A gap from dropping squares of the density: 2 electrons in 6 orbitals of ScH₂F₂⁻

ScH₂F₂⁻, tetrahedral at the metal. Its heavy atoms lie in the xz plane. We keep 2 electrons in 6 localized RHF/def2-SVP orbitals, and freeze the other 40. Filled in the mean field: 1 = p(F4). Empty: 2 = sd(Sc), 3 = dxz(Sc), 4 = outer π(Sc–F4), 5 = outer d(F4), 6 = outer d′(F4). Outer orbitals lie beyond the valence shells.
H = Σ h_pq E_pq + ½ Σ (pq|rs) (E_pq E_rs − δ_qr E_ps), where E_pq = a†_p↑ a_q↑ + a†_p↓ a_q↓. It is defined by these rounded integrals, in millihartree, with h_pq = h_qp and (pq|rs) = (qp|rs) = (rs|pq). Any others are small, and are set to zero.
h11 = −1223, h22 = −141, h33 = −134, h44 = 332, h55 = 1980, h66 = 1874, h12 = 60, h13 = 36, h14 = 224, h15 = 3, h16 = −13, h23 = 44, h24 = −73, h25 = 27, h26 = −56, h34 = −44, h35 = −36, h36 = −34, h46 = −40, h56 = 33
(11|11) = 835, (11|22) = 292, (11|33) = 294, (11|44) = 701, (11|55) = 813, (11|66) = 777, (22|22) = 458, (22|33) = 474, (22|44) = 289, (22|55) = 290, (22|66) = 296, (33|33) = 557, (33|44) = 292, (33|55) = 293, (33|66) = 301, (44|44) = 627, (44|55) = 660, (44|66) = 637, (55|55) = 847, (55|66) = 774, (66|66) = 823
(12|12) = 13, (13|13) = 6, (14|14) = 172, (15|15) = 151, (16|16) = 115, (23|23) = 19, (24|24) = 20, (25|25) = 7, (26|26) = 7, (34|34) = 6, (35|35) = 6, (36|36) = 5, (45|45) = 43, (46|46) = 22, (56|56) = 31
(11|12) = −60, (11|13) = −36, (11|14) = −224, (11|15) = −3, (11|16) = 13, (11|23) = −21, (11|24) = 59, (11|25) = −36, (11|26) = 18, (11|34) = 31, (11|35) = 33, (11|36) = 6, (11|45) = 2, (11|46) = −22, (11|56) = 5, (22|12) = 14, (22|13) = 8, (22|14) = −22, (22|15) = 6, (22|16) = 30, (22|24) = −23, (22|25) = 4, (22|26) = −17, (22|34) = −13, (22|35) = −15, (22|36) = −7, (22|45) = −5, (22|46) = 12, (33|12) = 16, (33|13) = 10, (33|14) = −21, (33|15) = −3, (33|16) = 32, (33|24) = −31, (33|25) = 7, (33|26) = −18, (33|34) = −17, (33|35) = −20, (33|36) = −11, (33|45) = 1, (33|46) = 14, (44|12) = −45, (44|13) = −26, (44|14) = −174, (44|15) = 2, (44|16) = 8, (44|23) = −15, (44|24) = 48, (44|25) = −29, (44|26) = 13, (44|34) = 24, (44|35) = 24, (44|36) = 5, (44|46) = −17, (44|56) = 3, (55|12) = −57, (55|13) = −35, (55|14) = −197, (55|15) = −3, (55|16) = 4, (55|23) = −21, (55|24) = 52, (55|25) = −36, (55|26) = 18, (55|34) = 28, (55|35) = 34, (55|36) = 6, (55|45) = 2, (55|46) = −19, (55|56) = 5, (66|12) = −51, (66|13) = −31, (66|14) = −174, (66|15) = −3, (66|16) = 2, (66|23) = −22, (66|24) = 48, (66|25) = −32, (66|26) = 20, (66|34) = 25, (66|35) = 30, (66|36) = 7, (66|45) = 2, (66|46) = −17, (66|56) = 5
(12|13) = 3, (12|14) = 31, (12|15) = −11, (12|16) = 5, (12|23) = 4, (12|24) = −8, (12|25) = 5, (12|34) = −3, (12|35) = −4, (12|36) = −3, (12|45) = 7, (12|46) = 4, (12|56) = −3, (13|14) = 18, (13|15) = 13, (13|16) = 3, (13|23) = 2, (13|24) = −2, (13|25) = 1, (13|26) = −4, (13|34) = −4, (13|35) = −4, (13|36) = 2, (13|45) = −7, (13|46) = 2, (13|56) = 3, (14|15) = 1, (14|16) = −6, (14|23) = 10, (14|24) = −25, (14|25) = 12, (14|26) = −2, (14|34) = −14, (14|35) = −11, (14|46) = 7, (14|56) = −1, (15|16) = 2, (15|23) = 1, (15|24) = 19, (15|25) = −19, (15|26) = −11, (15|34) = −12, (15|35) = −12, (15|36) = 15, (15|45) = −67, (15|46) = 2, (15|56) = −3, (16|23) = −4, (16|24) = 3, (16|25) = 1, (16|26) = −11, (16|34) = 1, (16|35) = −2, (16|36) = −7, (16|45) = −1, (16|46) = −20, (23|24) = −2, (23|25) = −1, (23|34) = −2, (23|46) = 3, (24|25) = −8, (24|26) = 4, (24|34) = 3, (24|35) = 4, (24|36) = 5, (24|45) = −10, (24|46) = −2, (24|56) = 2, (25|26) = −1, (25|34) = −1, (25|35) = −3, (25|36) = −3, (25|45) = 9, (25|46) = 2, (25|56) = 1, (26|34) = 4, (26|35) = 4, (26|36) = −1, (26|45) = 6, (26|46) = 2, (26|56) = −2, (34|35) = 4, (34|36) = −1, (34|45) = 7, (34|46) = −2, (34|56) = −2, (35|45) = 6, (35|46) = −3, (35|56) = 1, (36|45) = −7, (36|46) = 2, (36|56) = 2, (45|46) = −1

The aim is a proved window on the lowest singlet level, with a gap that comes from an operator below H whose levels can be written down. The exact low levels and their states were computed first, by diagonalization. No proof relies on them, but they were used to pose the problem, and help to choose where to start, which bounds to try or keep and when to stop. A ket such as |ud0000⟩ is the normalized, spin-adapted configuration with those occupations n1, n2, …, where u and d are single electrons that raise and lower the running spin by ½ (Condon–Shortley phases, creators in orbital order). Numbers are shown rounded, so 0.00 need not be exactly zero, and bounds are rounded outwards. Any number whose inputs aren't all shown comes from unrounded values, and a list of the lowest or largest may stop within a tie.

Setting up
E₁ ≤ E₂ ≤ … are the levels of H on the 21 singlet configurations of 2 electrons.
Measure energies from ⟨200000|H|200000⟩ = 2h11 + (11|11) = −2·1223 + 835 = −1611. The mean field of |200000⟩, F_pq = h_pq + Σ_r n_r [(pq|rr) − ½(pr|rq)], has F11 = −388, F22 = 430, F33 = 448, F44 = 1562, F55 = 3455, F66 = 3313, F24 = 14, F25 = −34, F26 = −25, F35 = 17, F36 = −25, F46 = −78 and F56 = 41, with the rest at most 3 in size.
The lowest diagonal energies:
  |200000⟩ at 0
  ⟨ud0000|H|ud0000⟩ = F22 − F11 − (11|22) + 2(12|12) = 430 + 388 − 292 + 2·13 = 552 (p(F4) → sd(Sc))
  ⟨u0d000|H|u0d000⟩ = F33 − F11 − (11|33) + 2(13|13) = 448 + 388 − 294 + 2·6 = 554 (p(F4) → dxz(Sc))
  |u00d00⟩ at 1593, |020000⟩ at 1787, |0ud000⟩ at 1829

A trial state for E₁
Let ψ be the normalized lowest state in a trial space of selected configurations, with the mean μ (an upper bound), the residual r = (H − μ)ψ and the variance σ² = |r|². Select |200000⟩. Then μ = 0.0 and σ² = 69100. Adding a configuration f, with residual r and Δ = H_ff − μ, should lower μ by the second-order gain √(Δ²/4 + r²) − Δ/2 ≈ r²/Δ. Each addition cancels its share of σ², but brings new residuals.
Candidates to add:
  |0u0d00⟩: r = 43.8, Δ = 2111, gain 0.91, share 3%
  |000200⟩ (p(F4)² → outer π(Sc–F4)²): r = 172, Δ = 2902, gain 10, share 43%
  |000020⟩ (p(F4)² → outer d(F4)²): r = 151, Δ = 6418, gain 3.6, share 33%
  |000002⟩ (p(F4)² → outer d′(F4)²): r = 115, Δ = 6182, gain 2.1, share 19%
Add |000200⟩, |000020⟩ and |000002⟩, the best three of these for μ. Then μ = −15.6 and σ² = 3600. If the first level is E and the second is at least β > μ, then ⟨(H − E)(H − β)⟩ ≥ 0 gives Temple's bound E ≥ μ − σ²/(β − μ), whose last term is the loss.

Dropping every square
For any occupations ν, put ρ_pp = n_p − ν_p and, for p < q, ρ_pq = E_pq + E_qp. With a and b running over these pairs, H = c + Σ u_a ρ_a + W, where W = ½ Σ (a|b) ρ_a ρ_b and u_pq = h_pq + Σ_r [ν_r (pq|rr) − ½(pr|rq)]. Any part of W with a positive definite matrix is a sum of squares and can be dropped, as in Onsager's argument.
Take ν from |200000⟩, so that u_pq = F_pq + ½ Σ_r (ν_r − 1)(pr|rq):
  u11 = −388 + ½(835 − 13 − 6 − 172 − 151 − 115) = −199
  u22 = 430 + ½(13 − 458 − 19 − 20 − 7 − 7) = 181
  u33 = 448 + ½(6 − 19 − 557 − 6 − 6 − 5) = 154.5
  u44 = 1562 + ½(172 − 20 − 6 − 627 − 43 − 22) = 1289
  u55 = 3455 + ½(151 − 7 − 6 − 43 − 847 − 31) = 3063.5
  u66 = 3313 + ½(115 − 7 − 5 − 22 − 31 − 823) = 2926.5
  u14 = 0 + ½(−224 + 8 + 4 + 174 + 67 + 20) = 24.5
  u12 = −10.5, u13 = −8.5, u15 = −0.5, u16 = 2.5, u23 = 1, u24 = 12.5, u25 = −17.5, u26 = −23.5, u34 = 2.5, u35 = 12.5, u36 = −21, u45 = 4.5, u46 = −65.5, u56 = 38
There W has the mean ½ Σ (pq|pq)⟨ρ_pq²⟩ = 13 + 6 + 172 + 151 + 115 = 457, so c = −457. The rounded matrix (a|b) is positive definite, by an exact check, once 1 is added to each (pq|pq) with p < q. As ρ_pq² ≤ 4, this shows that W ≥ −½·1·4·15 = −30. That leaves the one-electron operator −89 + Σ u_pq E_pq. Rotating the orbitals to diagonalize u turns its diagonal into −199.9, 180.9, 154.4, 1286.9, 3073.6 and 2919.5. The lowest fillings in this sector:
  200000, one singlet: −89 − 2·199.9 = −488.8
  101000, one singlet: −488.8 + 199.9 + 154.4 = −134.5
  110000, one singlet: −488.8 + 199.9 + 180.9 = −108.0
So E₁ ≥ −489 and E₂ ≥ −135. With β = −135, which isn't above μ, there's no bound yet.

Keeping the Coulomb terms
For a diagonal bound, keep back C = ½κ Σ (pp|qq) ρ_pp ρ_qq − ½η Σ ρ_pp² from W, and borrow ½ε ρ_pq² for each p < q, with ε large enough that the rest is positive definite given Σ ρ_pp = 0. Since ρ_pq is at most m = 2 − |n_p + n_q − 2| in size, H is at least the diagonal B = c + Σ u_pp ρ_pp + C − Σ |u_pq| m − ½ε Σ m². Scan 21 pairs of κ and η. With β for level 2 of B, these rows have the best pair and some others:
  κ = 0 and η = 0: ε = 0.5, β = −198.5
  κ = 0.5 and η = 0: ε = 67.5, β = −416
  κ = 0.8 and η = 0: ε = 420, β = −2893
  κ = 1 and η = 5: ε = 13727.5, β = −135704
  κ = 1 and η = 10: ε = 6783.5, β = −66284
  κ = 1 and η = 20: ε = 3312, β = −31609
  κ = 1 and η = 40: ε = 1577, β = −14339
With κ = 0 and η = 0, an exact check allows ε = 0.5, and B is lowest in this sector for these occupations:
  200000, one singlet: −457 + 0 + 0 − 93 − 5 = −555
  101000, one singlet: −457 + 353.5 + 0 − 92 − 3 = −198.5
  110000, one singlet: −457 + 380 + 0 − 111.5 − 3 = −191.5
So E₁ ≥ −555 and E₂ ≥ −199. With β = −199, which isn't above μ, there's no bound yet.

Giving the squares back to the lowest configurations
On |200000⟩, |u0d000⟩, |ud0000⟩, |002000⟩, |0ud000⟩ and |020000⟩, B is −555, −198.5, −191.5, 154, 163 and 168, whereas H_ff is 0, 554, 552, 1900, 1829 and 1787. On the rest, B ≥ 871. Of six such sets of lowest configurations that were tried, this one best combines a wide gap with a small matrix.
Let i and j run over a model space, and on the span of the other configurations let H be at least a diagonal matrix with entries b_f > e. Completing the square in their amplitudes folds them into the effective Hamiltonian M_ij = H_ij − Σ_f H_if H_fj/(b_f − e) (Löwdin's partitioning). As H − e has no more negative eigenvalues than M − e, and M falls as e rises, level k is at least the lesser of e and M's k-th eigenvalue.
Fold into |200000⟩, |u0d000⟩, |ud0000⟩, |002000⟩, |0ud000⟩ and |020000⟩, with b_f = B_f and e = 465. This e is a round value near the best one, which was found numerically. The largest terms:
  |0u0d00⟩: couplings 44, 7, 194, −2.8, −59, −136; H_ff = 2111, b_f − e = 768.5
  |0u000d⟩: couplings 7.1, −7, 17, 0, −41, −103; H_ff = 3647, b_f − e = 2365
  |00ud00⟩: couplings 25, 199, 8, −86, −106, −2.8; H_ff = 2107, b_f − e = 761.5
  |00u0d0⟩: couplings 18, −4, 2, −79, 34, −1.4; H_ff = 3756, b_f − e = 2572.5
  |00u00d⟩: couplings 4.2, 21, −8, −64, −74, 0; H_ff = 3657, b_f − e = 2358
  |000200⟩: couplings 172, −20, −35, 6, 4.2, 20; H_ff = 2902, b_f − e = 1830
  |000020⟩: couplings 151, −17, −27, 6, −4.2, 7; H_ff = 6418, b_f − e = 5452
Then:
  M11 = 0 − 172²/1830 − 151²/5452 − 115²/5023 − … = −27
  M22 = 554 − 199²/761.5 − 25²/2003.5 − 20²/1830 − … = 501
  M33 = 552 − 194²/768.5 − 17²/407 − 35²/1830 − … = 500
  M44 = 1900 − 86²/761.5 − 79²/2572.5 − 64²/2358 − … = 1886
  M36 = 105 + 194·136/768.5 + 17·103/2365 + 17·11/407 + … = 141
M's lower triangle:
  |200000⟩: −27
  |u0d000⟩: −4, 501
  |ud0000⟩: −7, 21.5, 500
  |002000⟩: 9, 88, 5, 1886
  |0ud000⟩: 11, 107, 64.4, 49, 1805
  |020000⟩: 19, 8, 140.5, 17.9, 50.3, 1757.1
Its lowest eigenvalues are −27, 469, 501, 1731 and 1816. So E₂ ≥ 465. With β = 465, E₁ ≥ −15.63 − 3600/481 = −23.2.
Keeping squares within bonds was also tried, and gives β = −177 (computed), so it isn't used.

Improving the trial state for E₁
Candidates to add:
  |0u0d00⟩ (p(F4)² → sd(Sc) outer π(Sc–F4)): r = 0.998·43.84 + 0.0584·35.4 − 0.023·13 − 0.018·2.8 = 45.47, Δ = 2127, gain 0.97, share 57%
  |0u00d0⟩: r = −0.998·15.6 + 0.058·14 + 0.023·13 + 0.018·2.8 = −14.4, Δ = 3763, gain 0.055, share 6%
  |00ud00⟩ (p(F4)² → dxz(Sc) outer π(Sc–F4)): r = 0.998·25.5 + 0.058·28 − 0.023·8.5 − 0.018·2.8 = 27, Δ = 2123, gain 0.34, share 20%
  |00u0d0⟩ (p(F4)² → dxz(Sc) outer d(F4)): r = 0.998·18.4 − 0.058·9.9 + 0.023·2.8 − 0.018·2.8 = 17.8, Δ = 3772, gain 0.084, share 9%
Add |0u0d00⟩, |00ud00⟩ and |00u0d0⟩, the best three of these for the window. Then μ = −17.00 and σ² = 607. So E₁ ≥ −17.003 − 607/482 = −18.27.

Result
So E₁ lies in [−18.27, −17], a window of 1.27. Diagonalization gives E₁ = −17.265 and E₂ = 495 (computed).
Temple's loss with each β, for the states with σ² = 3600 and 607:
  no squares kept, β = −135: no bound
  Coulomb terms, β = −199: no bound
  folding, β = 465: 7.5 and 1.3
  the exact E₂, β = 495.3: 7.0 and 1.2